Is there a gap in a qubit chain with the moves 001 ↔ 100 and 011 ↔ 101 ↔ 110?

Each site of an infinite chain has the states |0⟩, |1⟩, and H = Σhᵢ, where hᵢ acts on 3 consecutive sites as P₁ + P₂ + P₃, with orthogonal projectors on
P₁: 3|001⟩ − |100⟩
P₂: 2|011⟩ − |101⟩ − |110⟩
P₃: |111⟩
Bound Δ, the infimum of the positive spectrum over all finite defects and domain walls between zero-energy states.

All bounds are rounded outwards (lower ones down, upper ones up). The percentage width comes from the printed bounds, as does the percentage after “at least”, which is rounded down.

The moves conserve the count N(1). Up to period 3, the repeating pattern on which no term acts is 0.

Upper bounds. H maps a finite defect in such patterns only to other shapes and positions of it, and any positive level among these is at least Δ (z is the Bloch phase per step, tried at ±1). A search of hundreds of defects for low levels gave this example:
- …000 1 000… only hops, in steps of 2. On it 10H = 10 − 3z − 3z⁻¹. At z = 1 this is 2/5.

On 4 sites, h₁+h₂ splits the strings on which it acts into connected classes:
0001 0100 (and 1 more with this spectrum): [[9,−3], [−3,1]]/10, eigenvalues 0, 1
0011 0101 0110 1001 1010 1100: [[47,−10,−10,−9,0,0], [−10,5,5,0,0,0], [−10,5,25,0,−10,−10], [−9,0,0,30,0,−9], [0,0,−10,0,5,5], [0,0,−10,−9,5,8]]/30, characteristic polynomial x²(x − 1)²(225x² − 450x + 41), eigenvalues 0 (×2), (15 − 2√46)/15, 1 (×2), (15 + 2√46)/15
0111 1011 1101 1110: [[10,−2,−2,0], [−2,5,−1,−2], [−2,−1,2,1], [0,−2,1,7]]/6, characteristic polynomial 36x⁴ − 144x³ + 185x² − 82x + 9, eigenvalues 0.162, 0.602, 1.40, 1.84
1111: 2

On 5 sites, h₁+h₂+h₃ has these classes:
00001 00100 10000: [[9,−3,0], [−3,10,−3], [0,−3,1]]/10, eigenvalues 0, 7/10, 13/10
00010 01000: [[9,−3], [−3,1]]/10, eigenvalues 0, 1
the 10 strings connected to 00011: characteristic polynomial x²(10x − 7)²(x − 1)(10x − 13)²(225x³ − 900x² + 916x − 82), eigenvalues 0 (×2), 0.0989, 7/10 (×2), 1, 13/10 (×2), …
the 10 strings connected to 00111: eigenvalues 0.0879, 0.177, 0.465, 0.707, …
01111 10111 11011 11101 11110: [[16,−2,−2,0,0], [−2,11,−1,−2,0], [−2,−1,6,−1,−2], [0,−2,−1,8,1], [0,0,−2,1,13]]/6, characteristic polynomial 54x⁵ − 486x⁴ + 1674x³ − 2738x² + 2106x − 603, eigenvalues 0.733, 1.22, 1.92, 2.28, …
11111: 3

A short certificate, checked exactly, is M = 0.06{h₁,h₂} + 0.1{h₂,h₃} + 0.4{h₃,h₄} + 0.44{h₄,h₅} + 0.2{h₁,h₃} + 0.5{h₂,h₄} + 0.3{h₃,h₅} + 0.4{h₁,h₄} + 0.6{h₂,h₅} + {h₁,h₅} + ΣᵢΣ_P aᵢ(P) Pᵢ ≥ 0, where h = ΣP:
projector | a₁, a₂, a₃, a₄, a₅ | 1 − Σa
P₁ | 0.07, 0.17, 0.3, 0.23, 0.05 | 0.18
P₂ | 0.04, 0.2, 0.3, 0.22, 0.06 | 0.18
P₃ | 0.05, 0.2, 0.6, −0.2, 0.17 | 0.18
The anticommutators have total weight 1 at each distance up to 4, as in H², and farther terms commute and have products ≥ 0. So the translates of M add up to at most H² − 0.18H, and Δ ≥ 0.18.

Lower bounds. Let εₘ be the least nonzero level of m consecutive terms with open ends. Terms more than 2 apart commute, so their products are ≥ 0, and ‖h‖ ≤ 1. Squaring the block and adding its translates, as Knabe did, then gives Δ ≥ (mεₘ − 2²)/(m − 2), which no length below makes positive. More flexibly, a semidefinite program makes Σᵢⱼhᵢhⱼ/(m − |i − j|) − γΣhᵢ/m + Y⊗1 − 1⊗Y ≥ 0 on the block, where Y acts on the excited states of m − 1 terms, within each class of strings that they connect. Over all translates Y cancels and only distant products are missing, so H² ≥ γH and Δ ≥ γ.
m | largest matrix | εₘ ≥ | in the class of | unknowns in Y | γ | seconds
3 | 10 | 0.0879 | 00111 | 23 | fails (≈ −0.033) | 0.02
4 | 20 | 0.0892 | 000111 | 111 | 0.267 | 0.05
5 | 35 | 0.0834 | 0000111 | 449 | 0.3944 | 0.1
6 | 70 | 0.0833 | 00000111 | 1719 | 0.399999 | 0.9
7 | 126 | 0.0825 | 000000111 | – | not run | 0.03
8 | 252 | 0.0825 | 0000000111 | – | not run | 0.09

What mattered at m = 6. Each version of that inequality is limited by a worst block state (uncertified), whose products at distance 0, 1, … add up to about the best γ, in units of its energy. With Y = 0 it has 24, 50, 22, 3, 1, <1% of its energy on successive terms, whereas Y forces equal shares.
version | % of its energy in the leading parts of h | products by distance | γ
Y = 0 | P₂: 52, P₃: 32, P₁: 16 | 1.000, −1.064, −0.039, 0.014, 0.002, 0.0001 | none
no products beyond distance 2 | P₂: 58, P₁: 40, P₃: 2 | 1.000, −0.785, −0.040 | 0.174
full | P₁: 100 | 1.000, ≈0, −0.600, ≈0, ≈0, ≈0 | 0.399999

So 0.399999 ≤ Δ ≤ 2/5, a width of under 0.001% of the upper bound. The level ε₈ ≤ 0.0826, with 15, 50, 31, 2, 2, <1, <1, ≈0% of its energy on successive terms, lies at least 79% below Δ: the ends put it inside the bulk gap.